Raising a 2-RDM bound without knowing the answer: the valence electrons of the sulfonium ion with the three bonds at S each 8° out of plane

The sulfonium ion (H₃S⁺, SMILES [SH3+]), with the three bonds at S each 8° out of plane. Bond lengths in Å: S–H2, S–H3, S–H4 1.36. We keep 8 electrons in 7 localized RHF/cc-pVDZ orbitals, and freeze the other 10. Filled in the mean field: 1 = σ(S–H2), 2 = σ(S–H3), 3 = σ(S–H4), 4 = sp(S). Empty: 5 = σ*(S–H2), 6 = σ*(S–H3), 7 = σ*(S–H4).

H = Σ h_pq E_pq + ½ Σ (pq|rs)(E_pq E_rs − δ_qr E_ps), where E_pq = a_p†a_q + b_p†b_q, and a and b annihilate up and down electrons. Our bounds are for this finite model, defined by these rounded integrals, with h_pq = h_qp, (pq|rs) = (qp|rs) = (rs|pq) and all others zero. Repulsion integrals under 15 were replaced by their mean field. All energies are in millihartree.
h11 = −3899, h22 = −3899, h33 = −3899, h44 = −3599, h55 = −2956, h66 = −2956, h77 = −2956, h12 = −125, h13 = −125, h14 = −98, h15 = −389, h16 = −24, h17 = −24, h23 = −125, h24 = −98, h25 = −24, h26 = −389, h27 = −24, h34 = −98, h35 = −24, h36 = −24, h37 = −389, h45 = −39, h46 = −39, h47 = −39, h56 = 10, h57 = 11, h67 = 10
(11|11) = 648, (11|22) = 352, (11|33) = 352, (11|44) = 410, (11|55) = 555, (11|66) = 336, (11|77) = 336, (22|22) = 648, (22|33) = 352, (22|44) = 410, (22|55) = 336, (22|66) = 555, (22|77) = 336, (33|33) = 648, (33|44) = 410, (33|55) = 336, (33|66) = 336, (33|77) = 555, (44|44) = 514, (44|55) = 374, (44|66) = 374, (44|77) = 374, (55|55) = 557, (55|66) = 314, (55|77) = 314, (66|66) = 557, (66|77) = 314, (77|77) = 557
(14|14) = 34, (15|15) = 126, (16|16) = 20, (17|17) = 20, (24|24) = 34, (25|25) = 20, (26|26) = 126, (27|27) = 20, (34|34) = 34, (35|35) = 20, (36|36) = 20, (37|37) = 126, (45|45) = 21, (46|46) = 21, (47|47) = 21
(11|15) = −17, (11|25) = 39, (11|26) = 70, (11|27) = −20, (11|35) = 39, (11|36) = −20, (11|37) = 70, (11|45) = 20, (11|67) = −34, (22|15) = 70, (22|16) = 39, (22|17) = −20, (22|26) = −17, (22|35) = −20, (22|36) = 39, (22|37) = 70, (22|46) = 20, (22|57) = −34, (33|15) = 70, (33|16) = −20, (33|17) = 39, (33|25) = −20, (33|26) = 70, (33|27) = 39, (33|37) = −17, (33|47) = 20, (33|56) = −34, (44|14) = 27, (44|15) = 73, (44|24) = 27, (44|26) = 73, (44|34) = 27, (44|37) = 73, (55|15) = −71, (55|25) = 30, (55|26) = 60, (55|35) = 30, (55|37) = 60, (55|45) = 16, (55|67) = −21, (66|15) = 60, (66|16) = 30, (66|26) = −71, (66|36) = 30, (66|37) = 60, (66|46) = 16, (66|57) = −21, (77|15) = 60, (77|17) = 30, (77|26) = 60, (77|27) = 30, (77|37) = −71, (77|47) = 16, (77|56) = −21
(12|15) = 15, (12|26) = 15, (13|15) = 15, (13|37) = 15, (14|45) = 22, (15|26) = 19, (15|37) = 19, (23|26) = 15, (23|37) = 15, (24|46) = 22, (26|37) = 19, (34|47) = 22

We want a good lower bound on the energy E of the lowest singlet, and will compare with a trial state only at the end. The variational 2-RDM (two-electron reduced density matrix) lower bound, or bootstrap, is a semidefinite program. Its unknowns are the one- and two-body moments (expectation values), and it minimizes ⟨H⟩ under conditions that the true state meets. The moments that it finds, the minimizer, need not be those of any state. They can be taken real, and averaged over spin rotations. We start with the sum rules ⟨N⟩ = 8, ⟨E_pq N⟩ = 8⟨E_pq⟩ and ⟨S²⟩ = 0, and with ⟨O†O⟩ ≥ 0 for every O that removes two electrons (the P condition), adds two (Q) or moves one (G). At each step we try further conditions, going on to larger ones, up to a limit, if none gains much. We shortlist them by their results, and from that list keep the cheapest that gains at least three quarters as much as the best.

For orbital 1, say, α1 = a1†a1, β1 = b1†b1, α1′ = 1 − α1, n1 = E11, m1 = 2 − n1, S1 is its spin, and z1 projects on zero occupation. Numbers are computed in floating point unless they are called proved. Proved bounds are rounded outwards. Unproved energies and gains can be off by 1 in their last digit, as we round them so that they add up. Working uses the printed numbers, an expectation value given without working uses the unrounded moments, and a 0 may be a small number rounded.

Step 1. P, Q and G give −19235.056. We show a few of the moments, rounded, in units of 10⁻⁴.
moment | meaning | minimizer
n6 | electrons in σ*(S–H3) | 205
n5 | electrons in σ*(S–H2) | 205
n7 | electrons in σ*(S–H4) | 205
m2n6 | holes in σ(S–H3) times electrons in σ*(S–H3) | 380
m1n5 | holes in σ(S–H2) times electrons in σ*(S–H2) | 380
m3n7 | holes in σ(S–H4) times electrons in σ*(S–H4) | 380
S1·S3 | spin correlation of σ(S–H2) and σ(S–H4) | −1
S1·S2 | spin correlation of σ(S–H2) and σ(S–H3) | −1
S2·S3 | spin correlation of σ(S–H3) and σ(S–H4) | −1
E62² | a pair from σ(S–H3) to σ*(S–H3) | −1840
E51² | a pair from σ(S–H2) to σ*(S–H2) | −1840
E73² | a pair from σ(S–H4) to σ*(S–H4) | −1840

Erdahl's T1 condition is ⟨O†O + OO†⟩ ≥ 0 for any sum O of products of three annihilators. The three-body terms cancel. T2 is like T1, but for products of a creator followed by two annihilators. The negative eigenvalues of the whole T1 matrix, over spin orbitals, add up to −693 in those units, with most weight on products of the orbitals 256 (6%), 267 (6%), 156 (6%) and 367 (6%). Those of T2 add up to −4435, led by 5†37 (2%), 7†15 (2%), 6†15 (2%) and 6†37 (2%).

To find the numbered tests, we scan thousands of simple inequalities at the minimizer, and pick a few that it breaks, favouring short ones with a large estimated gain.

(1) This tests the amplitude for moving a pair from σ*(S–H2) to σ*(S–H3) with the T2 operators u = b2†a1a2, v = b5†a2a6 and w = b6†a2a5, writing (u,v) for ⟨u†v + vu†⟩.
(u,u) = ⟨α1α2β2′ + α1′α2′β2⟩ = ⟨½ m2 − z2 + ⅔ S1·S2⟩ = ½(195) − 94 + ⅔(−1) ≈ 2.8
(v,v) = ⟨α2β5′α6 + α2′β5α6′⟩ = ⟨½ n6 + ¼ m2n5 − ¼ m2n6 − ¼ n5n6 + ⅓ S2·S5 + ⅓ S2·S6 + ⅓ S5·S6⟩ = ½(205) + ¼(90) − ¼(380) − ¼(94) + ⅓(0) + ⅓(−1) + ⅓(−1) ≈ 5.8
(w,w) = ⟨α2α5β6′ + α2′α5′β6⟩ = ⟨½ n5 − ¼ m2n5 + ¼ m2n6 − ¼ n5n6 + ⅓ S2·S5 + ⅓ S2·S6 + ⅓ S5·S6⟩ = ½(205) − ¼(90) + ¼(380) − ¼(94) + ⅓(0) + ⅓(−1) + ⅓(−1) ≈ 151
(u,v) = ⟨a6†b2†b5a1⟩ = ⟨⅙ E21E65 + ⅓ E61E25⟩ = ⅙(1) + ⅓(1) = 0.5
(u,w) = ⟨a1†b6†b2a5⟩ = ⟨⅙ E12E65 + ⅓ E62E15⟩ = ⅙(−26) + ⅓(83) ≈ 23.3
(v,w) = ⟨−a6†b6†b5a5⟩ = ⟨−½ E65²⟩ = −½(92) = −46
For O = 2u − 2v − w, (O,O) = 4(2.8) + 4(5.8) + 151 − 8(0.5) − 4(23.3) + 4(−46) ≈ −96, which is impossible.

T2′ extends T2 by letting each of its two squares add its own single annihilators, on any of the same orbitals, to O. Braces limit O to some orbitals. Three sets in braces give the orbitals for each of O's three factors. We can ask that a few orbitals have a positive reduced density matrix, with only the electron numbers and spins that the other orbitals can complete. Its higher moments are new unknowns, shared with any other condition on those orbitals. Occupation probabilities are only the diagonal of a density matrix: each pattern of up and down electrons on the orbitals gets a nonnegative probability. A triangle inequality says that the probabilities of an occupation pattern on three spin orbitals and of its opposite have a nonnegative sum.
A condition's cost is its number of Lagrange multipliers: one for an equation or inequality, and r(r + 1)/2 for each spin block with r rows, which makes 3724 for P, Q and G. Its least eigenvalue is that of its matrix at the current minimizer, in the moments' units, with a row for each distinct product of operators. Its gain is the rise in the bound when we add it and solve again. A density matrix has a row for each allowed state. Higher moments are chosen to make the least eigenvalue as large as possible, even where kept conditions share them.
To search for good orbitals for a type of condition, we estimate the gains of many choices, solve with up to three of the most promising, and list the best. Other candidates may just take the orbitals of a numbered test. In all we solve with 19 conditions, and list 9.
condition | cost | least eigenvalue | gain
(1) with any coefficients | 6 | −12 | 0.162
occupation probabilities of {1,2,6} | 36 | 0.08 | 0.000
T1 on {1,5,6} | 37 | −6.0 | 0.073
density matrix of {1,3,5} | 105 | −1.1 | 0.240
T2′ on {5,7}†{5}{1,3} | 146 | −6.1 | 0.043
T2 on {2,5,6}†{2}{1,5,6} | 216 | −12 | 0.198
density matrices of {1,2,6}, {1,3,5} and {2,3,6} | 315 | −1.1 | 0.862
T1 on {1,2,3}{5,6,7}{5,6,7} | 423 | −22 | 1.385
all triangle inequalities | 728 | 1.2 | 0.000
We keep T1 on {1,2,3}{5,6,7}{5,6,7}, and the bound rises to −19233.671.

Step 2. From here on we mostly pick moments that have changed a lot, or that a test below depends on.
moment | meaning | last minimizer | minimizer
m1 | holes in σ(S–H2) | 195 | 190
m3 | holes in σ(S–H4) | 195 | 190
m4n5 | holes in sp(S) times electrons in σ*(S–H2) | 34 | 59
m4n7 | holes in sp(S) times electrons in σ*(S–H4) | 34 | 59
E64² | a pair from sp(S) to σ*(S–H3) | −424 | −476

The negative eigenvalues of T1 add up to −609, led by 126 (6%), 236 (6%), 135 (6%) and 137 (6%). Those of T2 add up to −3498, led by 5†26 (2%), 7†26 (2%), 5†37 (2%) and 7†15 (2%).

(2) This tests the amplitude for moving an electron from σ(S–H4) to σ*(S–H2) with the T2 operators u = b2†a1a5, v = b2†a3a7 and w = b2†a1a3.
(u,u) = ⟨α1β2′α5 + α1′β2α5′⟩ = ⟨½ m1 − ¼ m1m2 − ¼ m1n5 + ¼ m2n5 + ⅓ S1·S2 + ⅓ S1·S5 + ⅓ S2·S5⟩ = 6
(v,v) = ⟨β2′α3α7 + β2α3′α7′⟩ = ⟨½ m3 − ¼ m2m3 + ¼ m2n7 − ¼ m3n7 + ⅓ S2·S3 + ⅓ S2·S7 + ⅓ S3·S7⟩ = 6
(w,w) = ⟨α1β2′α3 + α1′β2α3′⟩ = ⟨½ m2 − ¼ m1m2 + ¼ m1m3 − ¼ m2m3 + ⅓ S1·S2 + ⅓ S1·S3 + ⅓ S2·S3⟩ = 75
(u,v) = ⟨a3†a7†a5a1⟩ = ⟨⅙ E31E75 − ⅙ E71E35⟩ = 0
(u,w) = ⟨−a5†a3α1′ + a5†a3β2′⟩ = ⟨−⅙ E53m1 + ⅓ E53m2 − ⅙ E51E13 − ⅙ E52E23⟩ = −20
(v,w) = ⟨−a7†a1β2′ + a7†a1α3′⟩ = ⟨−⅓ E71m2 + ⅙ E71m3 + ⅙ E72E21 + ⅙ E73E31⟩ = 20
For O = 2u − 2v + w, (O,O) = 4(6) + 4(6) + 75 − 8(0) + 4(−20) − 4(20) = −37, which is impossible.

Doublet or quartet limits O to that spin.
We solve with 22 conditions, and list 10.
condition | cost | least eigenvalue | gain
(2) with any coefficients | 6 | −4.0 | 0.020
quartet T2 on {1,2,3,5} | 300 | −6.1 | 0.125
density matrices of {1,2,6}, {1,3,5} and {2,3,6} | 315 | −0.48 | 0.177
density matrices of {1,4,5}, {2,4,6}, {3,4,7} and {5,6,7} | 420 | −0.84 | 0.245
T2′ on {1,4,5} | 606 | −6.7 | 0.046
T1 on {2,3,4,6,7} | 875 | −7.0 | 0.204
T2′ on {2,7}†{1,3}{3,5,6,7} | 1008 | −5.9 | 0.089
T1 on {1,2,6}{2,3,7}{5,6,7} | 1099 | −13 | 0.298
T2 on {5,6,7}†{5,6,7}{2,3,6,7} | 2208 | −16 | 0.205
T1 on {1,2,3,5,6,7} | 2695 | −16 | 0.939
We keep T1 on {1,2,3,5,6,7}, and the bound rises to −19232.732.

Step 3.
moment | meaning | last minimizer | minimizer
m1m2 | holes in σ(S–H2) times holes in σ(S–H3) | 72 | 16
m1m3 | holes in σ(S–H2) times holes in σ(S–H4) | 72 | 16
m2m3 | holes in σ(S–H3) times holes in σ(S–H4) | 72 | 16
E61E52 | electrons from σ(S–H2) to σ*(S–H3) and from σ(S–H3) to σ*(S–H2) | 260 | 253
E71E53 | electrons from σ(S–H2) to σ*(S–H4) and from σ(S–H4) to σ*(S–H2) | 260 | 252

The negative eigenvalues of T1 add up to −154, led by 456 (7%), 467 (7%), 457 (7%) and 466 (5%). Those of T2 add up to −1379, led by 4†12 (3%), 4†23 (3%), 4†13 (3%) and 1†46 (2%).

We solve with 14 conditions, and list 7.
condition | cost | least eigenvalue | gain
density matrices of {1,3,4}, {1,4,5}, {2,4,6} and {3,4,7} | 420 | −0.41 | 0.136
density matrix of {1,2,3,4} | 902 | −0.21 | 0.190
quartet T2 on {1,2,3,4,6} | 1275 | −5.6 | 0.124
T2′ on {1,2,3,4} | 2928 | −6.3 | 0.078
quartet T2 on {1,2,3,4,5,6} | 4095 | −7.2 | 0.308
all of T1 | 6958 | −8.2 | 0.598
quartet T2 on {1,2,3,4,5,6}†{1,3,4,5,6,7}{2,3,4,5,6,7} | 8001 | −8.4 | 0.559
We keep all of T1, and the bound rises to −19232.134.

Step 4.
moment | meaning | last minimizer | minimizer
m4 | holes in sp(S) | 42 | 27
m4n5 | holes in sp(S) times electrons in σ*(S–H2) | 52 | 27
m4n6 | holes in sp(S) times electrons in σ*(S–H3) | 52 | 27
E41² | a pair from σ(S–H2) to sp(S) | 51 | 41
E42² | a pair from σ(S–H3) to sp(S) | 51 | 41

The negative eigenvalues of T2 add up to −406, led by 5†15 (3%), 7†37 (3%), 6†26 (3%) and 2†26 (2%).

We solve with 7 conditions, and list 4.
condition | cost | least eigenvalue | gain
density matrix of {1,2,3,4} | 902 | −0.08 | 0.039
quartet T2 on {1,2,3,5,6} | 1275 | −1.2 | 0.025
density matrices of {1,2,3,4} and {2,3,4,5} | 1804 | −0.08 | 0.044
quartet T2 on {1,2,3,5,6,7}†{1,3,4,5,6,7}{2,3,4,5,6,7} | 8001 | −1.9 | 0.194
We keep quartet T2 on {1,2,3,5,6,7}†{1,3,4,5,6,7}{2,3,4,5,6,7}, and the bound rises to −19231.940.

We stop here, as the conditions' gains have become small next to their total so far.

How much is still missing? The bound has risen by 3.116, while the sum of T2's negative eigenvalues, in units of 10⁻⁴, has gone from −4435 to −144. But that sum can't see what T2 itself misses, so a small one doesn't mean a small gap. To know, we need an upper bound.
A configuration lists the number of electrons in each orbital. The upper bound comes from a trial state, here the lowest singlet eigenvector, at −19231.382. Its main configurations, with their weights rounded down, are 2222000 97.3%, 2022020 0.74%, 0222200 0.74%, 2202002 0.74%, 1212101 0.03%, 1122110 0.03%. So the gap was 3.674 and is now 0.558, with 85% of it closed.

These four additions cost 18077. Leaving out each addition in turn would lose 0.000, 0.000, 0.257 and 0.194. So T1 on {1,2,3,5,6,7}, for one, could now be dropped. For comparison, P, Q and G would leave 0.752 with all of T1 at a cost of 6958, or 0.036 with all of T2′ at a cost of 74781.

For the conditions that we kept, the Lagrange multipliers write H as a constant plus terms with nonnegative expectation values (a sum-of-squares certificate, too long to print). Rounding them and the trial state, checking in exact arithmetic and rounding the result outwards proves −19231.940 ≤ E ≤ −19231.381.
Evaluating the certificate in the trial state shows where the remaining gap is, rounded so as to add up: 0.016 in P, 0.050 in Q, 0.121 in G, 0.152 in all of T1 and 0.219 in quartet T2 on {1,2,3,5,6,7}†{1,3,4,5,6,7}{2,3,4,5,6,7}. The other conditions have under 0.001 each.